Free energy of edge covers on the square lattice

Each edge of the infinite square lattice is empty (0) or carries a bond (1). A vertex has Boltzmann weight 1 with one bond, two bonds in line, two bonds at a right angle or three bonds; 3 with four bonds; and is otherwise forbidden. Bound κ = lim Z^(1/N), where Z sums these weights on a rectangle of N vertices, with the outgoing edges free. The free energy per vertex is −kT ln κ.

Bounds are rounded outwards (lower ones down, upper ones up). Gaps and percentages come from the printed numbers.

Let λₙ and μₙ be the growth factors of Z per row on an open strip and on a cylinder, with rows of n vertices. Building Z column by column instead uses a matrix S that is symmetric, because the weights are mirror symmetric. Rayleigh's principle for S, with half of a strip as trial vector, gives κ^(n−m) ≥ λₙ/λₘ for even m < n, and tr Sⁿ gives κⁿ ≤ μₙ for even n (Calkin–Wilf).

Each growth factor is the top eigenvalue of a transfer matrix T, in which a row stands for the n edges that lead to the next. Rows equivalent under spatial symmetry form one class. Entry (i, j) sums the weights of all rows of class j that can follow one of class i. Rows that are forbidden, or that nothing can follow, are left out.

With no vertices a row is one free edge, so λ₀ = 2.
Strip of 1, on 0, 1: T = [3 4; 4 6], so λ₁ = (9 + √73)/2 ≈ 8.7720.
Strip of 2, on 00, 01, 11: T = [5 12 8; 6 18 12; 8 24 20] has the characteristic factor x³ − 43x² + 126x − 72, so λ₂ ≈ 39.886.
Cylinder of 2, joined both ways round, on 00, 01, 11: T = [3 6 4; 3 9 6; 4 12 12] has the characteristic factor x³ − 24x² + 65x − 36, so μ₂ ≈ 20.984.
Strip of 3, on 000, 001, 010, 011, 101, 111: T = [8 20 9 24 12 16; 10 28 12 34 20 24; 9 24 17 40 16 24; 12 34 20 58 24 40; 12 40 16 48 32 36; 16 48 24 80 36 68] maps (8, 12, 12, 18, 17, 27) to (1480, 2160, 2204, 3276, 3148, 4880), so 2160/12 ≤ λ₃ ≤ 3148/17. Numerically, λ₃ ≈ 181.95.
Cylinder of 3, on 000, 001, 011, 111: T = [4 15 18 8; 5 21 28 12; 6 28 42 20; 8 36 60 40] has the characteristic factor x³ − 107x² + 1151x − 1750, so μ₃ ≈ 95.089.
Strip of 4, on 0000, 0001, 0010, 0011, 0101, 0110, 0111, 1001, 1011, 1111: T = [13 32 30 40 36 18 48 20 48 32; 16 46 38 54 54 24 68 32 76 48; 15 38 45 56 58 30 76 24 72 48; 20 54 56 86 76 36 108 36 116 80; 18 54 58 76 86 40 108 40 112 72; 18 48 60 72 80 58 136 32 96 80; 24 68 76 108 108 68 196 48 152 136; 20 64 48 72 80 32 96 52 120 72; 24 76 72 116 112 48 152 60 180 120; 32 96 96 160 144 80 272 72 240 232] maps (4, 6, 6, 9, 9, 9, 14, 9, 13, 21) to (3418, 4992, 5078, 7546, 7402, 7730, 11524, 7292, 10996, 17184), so 7292/9 ≤ λ₄ ≤ 7730/9. Numerically, λ₄ ≈ 830.27.
Cylinder of 4, on 0000, 0001, 0011, 0101, 0111, 1111: T = [7 32 40 18 48 16; 8 43 56 29 74 24; 10 56 82 40 116 40; 9 58 80 45 112 36; 12 74 116 56 178 68; 16 96 160 72 272 136] maps (4, 6, 9, 9, 14, 22) to (1766, 2619, 3978, 3869, 6028, 9528), so 3869/9 ≤ μ₄ ≤ 3978/9. Numerically, μ₄ ≈ 433.67.

Each eigenvalue lies between a Rayleigh quotient and the largest ratio (Tv)ᵢ/vᵢ of a positive vector (Collatz–Wielandt), and what follows uses those enclosures unrounded, or the exact values. The table takes the best m, and gives the least gap so far in ln κ over the estimated entropy, Δ ≈ 1.16 per vertex.
n | m | κ ≥ | κ ≤ | gap/Δ | time
1 | 0 | 4.3860 | – | – | <0.01 s
2 | 0 | 4.4657 | 4.5809 | 2.2% | <0.01 s
3 | 2 | 4.5617 | – | 0.36% | <0.01 s
4 | 2 | 4.56243 | 4.56341 | 0.019% | <0.01 s
5 | 4 | 4.563318 | – | 0.0017% | <0.01 s
6 | 4 | 4.5633256 | 4.5633355 | 0.00019% | <0.01 s
7 | 6 | 4.56333488 | – | 1.2×10⁻⁵% | <0.01 s
8 | 6 | 4.5633349673 | 4.5633350689 | 1.9×10⁻⁶% | <0.01 s
9 | 8 | 4.5633350644 | – | 8.5×10⁻⁸% | <0.01 s

In ln κ, the row n = 4 lies 0.017% of Δ below the best lower bound and 0.0014% above the best upper one, whereas the naive λ₄^(1/4) = 5.368 lies 14% above the upper.

Altogether 4.5633350644 ≤ κ ≤ 4.5633350689, so 1.51805372997 ≤ ln κ ≤ 1.51805373097. Averaging each vertex weight independently, like Pauling, gives κ ≈ 4 × 17/16 = 4.2500, whose logarithm lies 6.1% of Δ below the lower bound.